Cutting 6-phenylfulvene into fragments: lower bounds in the extended Hubbard model

The molecule is C₁₂H₁₀, with the SMILES C1=CC(=Cc2ccccc2)C=C1. Its 12 carbons, numbered in that order, have one π orbital each, and the 13 bonds are 1–2–…–10, 11–12, 1–12, 3–11 and 5–10. The Hamiltonian is H = −Σ tᵢⱼhᵢⱼ + U Σ nᵢ↑nᵢ↓ + V Σ (nᵢ − 1)(nⱼ − 1), where hᵢⱼ = Σσ (c†ᵢσ cⱼσ + h.c.) hops along a bond. The hopping tᵢⱼ is 1.1 on 1–2, 3–4 and 11–12, 0.9 on 1–12, 2–3, 3–11 and 4–5, and 1 on the other bonds, with U = 3 and V = 1 on the bonds.

We bound E₀, the lowest energy of this finite lattice model with 12 π electrons, using interacting pieces of at most six atoms.

Bounds are rounded outwards (lower ones down, upper ones up). Gaps and percentages come from the printed numbers.

From above, the best determinant found gives −9.661 and a Lanczos vector of spin 0 over 853,776 determinants gives E₀ ≤ −10.711, with a hopping energy of −15.0. For a lower bound, put xᵢ = nᵢ − 1 and qᵢ = xᵢ²/2. Since Σxᵢ = 0, the on-site terms equal 3Σqᵢ, and any multiple μΣxᵢ can be subtracted. If H is cut into pieces, E₀ is at least the sum of their lowest eigenvalues, each taken over all electron numbers N and spins S (Anderson's bound).

Start with the bonds. Each term is shared equally among those of the 13 pieces that contain it. Here μ = 0. Like pieces share a row.

piece | how many | N, S | energy ≥
−1.1h₁₂ + 1.5(q₁ + q₂) + x₁x₂ | 2 | 2, 0 | −1.9642
−0.9h₁,₁₂ + 1.5(q₁ + q₁₂) + x₁x₁₂ | 1 | 2, 0 | −1.5673
−0.9h₂₃ + 1.5q₂ + q₃ + x₂x₃ | 3 | 2, 0 | −1.6794
−1.1h₃₄ + q₃ + 1.5q₄ + x₃x₄ | 1 | 2, 0 | −2.0786
−h₅₆ + q₅ + (3/2)q₆ + x₅x₆ | 2 | 2, 0 | −1.8790
−h₆₇ + (3/2)(q₆ + q₇) + x₆x₇ | 4 | 2, 0 | −1.7656

So E₀ ≥ −2×1.9642 − 1.5673 − 3×1.6794 − 2.0786 − 2×1.8790 − 4×1.7656 = −23.4329. The pieces' ground states disagree: ⟨q₆⟩ is 0.219 in {6, 7} but 0.234 in {5, 6} (the symmetry-averaged trial state has 0.185). Moving a little of a term to the piece where it contributes the higher energy raises the sum.

The next table tunes the shares, then adds a free-electron piece that spans the whole graph (its minimum is −Σ|one-electron levels|), and then lets overlapping pieces trade terms Sᵢ·Sⱼ, xᵢxⱼ and longer hops that cancel in the sum. Each entry has its own tuned μ. A linking piece is a bond that those rings miss, with its neighbours if that makes at most six.

pieces | how many | atoms in each | equal | tuned | free piece | trades | gap/hopping energy | seconds
bonds | 13 | 2 | −23.433 | −23.421 | −15.059 | −15.059 | 29% | 1.9
stars (an atom and its neighbours) | 12 | 3–4 | −14.020 | −12.463 | −12.344 | −12.216 | 10% | 2.9
connected triples | 16 | 3 | −14.943 | −13.469 | −12.667 | −12.563 | 12% | 3.3
pentagons and hexagons with linking pieces | 4 | 5–6 | −12.335 | −11.271 | −11.271 | −11.054 | 2.3% | 9.4
connected sets of four | 21 | 4 | −14.952 | −12.222 | −12.137 | −11.391 | 4.5% | 12
bonds with all their neighbours | 13 | 4–5 | −14.035 | −12.094 | −12.030 | −11.164 | 3.0% | 10

For the pentagons and hexagons with linking pieces, the three steps remove 66%, 0% and 13% of the equal shares' gap.

Here is a whole certificate on the pentagons and hexagons with linking pieces, with the shares from the column “tuned” rounded. Here μ = −0.4. A piece's slack is its mean in the trial state less its bound.

piece | copies | N, S | energy ≥ | slack
−1.1(h₁₂ + h₁₁,₁₂) − 0.9h₁,₁₂ − 0.6(h₂₃ + h₃,₁₁) + 3(q₁ + q₁₂) + 2.9(q₂ + q₁₁) − 0.1q₃ + 0.4(x₁ + x₂ + x₁₁ + x₁₂) + 0.1x₃ + x₁x₂ + x₁x₁₂ + x₁₁x₁₂ + 0.6(x₂x₃ + x₃x₁₁) | 1 | 5, 1/2 | −3.653 | 0.044
−0.3(h₂₃ + h₃,₁₁) − 0.9h₃₄ − 0.1h₄₅ + 0.1(q₂ + q₁₁) + 2.8q₃ + 1.5q₄ + 0.2q₅ + 0.1x₃ + 0.2x₄ + 0.4(x₂x₃ + x₃x₁₁) + 0.6x₃x₄ + 0.3x₄x₅ | 1 | 4, 0 | −1.395 | 0.157
−0.2h₃₄ − 0.8h₄₅ − 0.6(h₅₆ + h₅,₁₀) + 0.3q₃ + 1.5q₄ + 2.9q₅ + 0.2(q₆ + q₁₀) + 0.2(x₃ + x₄) + 0.4x₃x₄ + 0.7x₄x₅ + 0.6(x₅x₆ + x₅x₁₀) | 1 | 6, 0 | −1.957 | 0.286
−0.4(h₅₆ + h₅,₁₀) − (h₆₇ + h₇₈ + h₈₉ + h₉,₁₀) − 0.1q₅ + 2.8(q₆ + q₁₀) + 3(q₇ + q₈ + q₉) + 0.4(x₅ + x₆ + x₇ + x₈ + x₉ + x₁₀) + 0.4(x₅x₆ + x₅x₁₀) + x₆x₇ + x₇x₈ + x₈x₉ + x₉x₁₀ | 1 | 6, 0 | −4.302 | 0.108

So E₀ ≥ −3.653 − 1.395 − 1.957 − 4.302 = −11.307. The slacks add up to 0.595, which is this certificate's gap up to rounding, and 48% of that lies in the piece on {3, 4, 5, 6, 10}. The best entry in the table of all the cuts gives −11.054 ≤ E₀ ≤ −10.711.